CH₃ torsion in methyl propargyl ether: the A–E splitting

The CH₃ group of methyl propargyl ether (SMILES C#CCOC), with the dihedral C–C–O–C near 180°, turns about its C–O bond. In cm⁻¹, on 2π-periodic functions,

H = −6.32 d²/dφ² + V, V = 925(1 − cos 3φ)/2 − 3(1 − cos 6φ)/2.

V was fitted to MP2/def2-TZVP energies along a relaxed scan, and F = 6.32 comes from the reduced moment of inertia; the rounded numbers define H.

H mixes the waves exp(imφ) only within a class of m modulo 3. Let E_A and E_E be the lowest levels for m ≡ 0 and m ≡ 1, and bound δ = E_E − E_A. All claims are about this model, not about experiment.

Bounds, including derived ones, are rounded outwards (lower ones down, upper ones up). Widths, ratios and the difference of two Ritz values come from the printed numbers.

With c = cos 3φ, V = 459.5 − 462.5c + 3c² ≥ 0. The positive function exp(bc) has local energy Hψ/ψ = V + 56.88(bc − b²(1 − c²)). At b = 1.88 that is 258.4633 − 355.5656c + 204.0367c², least at c = 0.871, so by Barta's inequality both levels are at least 103.55.

In plane waves the diagonal is 6.32m² + 461, and m is coupled to m ± 3 by −231.25 and to m ± 6 by 0.75. For E_E keep the 5 waves m = −5, −2, 1, 4, 7, whose diagonal entries are 619, 486.28, 467.32, 562.12, 770.68. The lowest eigenvector of this block is about (0.261, 0.569, 0.647, 0.411, 0.145), and gives E_E ≤ 117.6.

Since V ≥ 0 and E_E ≤ 117.6, on the omitted waves H − E_E is at least the diagonal matrix 6.32m² − 117.6, which is 286.88 at m = −8, 514.4 at m = 10, 647.12 at m = −11 and 950.48 at m = 13, and larger beyond. Eliminating them (a Schur complement) therefore takes at most Σₘ H_am H_mb/(6.32m² − 117.6) from the block, as a matrix in a and b. The corners lose 231.25²/286.88 + 0.75²/647.12 = 186.41 at m = −5 and 231.25²/514.4 + 0.75²/950.48 = 103.96 at m = 7; the off-diagonal entries beside them lose −0.605 and −0.337, and the diagonal loses 0.00196 at m = −2 and 0.00109 at m = 4. With 95.9 subtracted from its diagonal, the lowered block has the positive pivots 336.7, 232.4, 142.3, 92.86, 2.7. So E_E ≥ 95.9.

Keeping more waves of least |m| in each class gives (fewer than 3 do not bound δ, and are left out):

waves | E_A | E_E | δ | width/final δ | time
3 | [−413, 162] | ≤ 166.0 | no bound | – | 4 ms
5 | [102.8, 116.1] | [95.9, 117.6] | [−21, 15] | 170000 | 10 ms
7 | [110.21, 110.70] | [110.04, 110.89] | [−0.7, 0.7] | 6700 | 30 ms
9 | [110.392, 110.403] | [110.389, 110.411] | [−0.014, 0.019] | 160 | 40 ms
11 | [110.39541, 110.39554] | [110.39559, 110.39588] | [0.00005, 0.00047] | 2.0 | 60 ms
13 | [110.39544058, 110.39544132] | [110.3956502, 110.3956525] | [0.0002088, 0.0002120] | 0.015 | 90 ms
15 | [110.3954406870, 110.3954406899] | [110.3956505906, 110.3956506002] | [0.000209900, 0.000209914] | 6.7×10⁻⁵ | 100 ms

With 3 waves the omitted floor, 158 at |m| = 5, is not above the rounded upper bound 166, so E_E has no Schur bound. Barta's bound misses E_A by 6.8, or 32000 times δ, and the Schur bound overtakes it with 7 waves. The two levels' brackets separate with 11 waves. The difference of two Ritz values is no bound: with 9 waves it is 0.0080. For methyl propargyl ether the splitting is 6.2926 to 6.2931 MHz, 3.32×10⁻⁵ of the free rotor's value 6.32 cm⁻¹.

Changing one thing at a time:

change | waves | E_A | δ | lower end/0.000209900
CD₃ (F = 3.71) | 19 | [85.237, 85.238] | [1.370×10⁻⁶, 1.371×10⁻⁶] | 0.00653
CT₃ (F = 2.83) | 21 | [74.679, 74.680] | [6.126×10⁻⁸, 6.127×10⁻⁸] | 0.000292
cos 6φ term dropped | 15 | [111.01, 111.02] | [0.000205511, 0.000205528] | 0.979
coefficient 925 lowered to 790 | 15 | [101.64, 101.65] | [0.0006310, 0.0006311] | 3.01
coefficient 925 raised to 1100 | 17 | [120.82, 120.83] | [5.575×10⁻⁵, 5.576×10⁻⁵] | 0.266

Without the term in cos 6φ H is Mathieu's operator with q = 925/56.88 ≈ 16.2623. The deep-well formula 341.28·√(2/π)·q^(3/4)·exp(−4√q) gives 0.0002178, which is 1.06 times the certified 0.000205511.

Gaps and ratios use the printed bounds unless stated. Intermediate decimals and uncertified values are each rounded from full precision. The final splitting is the row with 15 waves.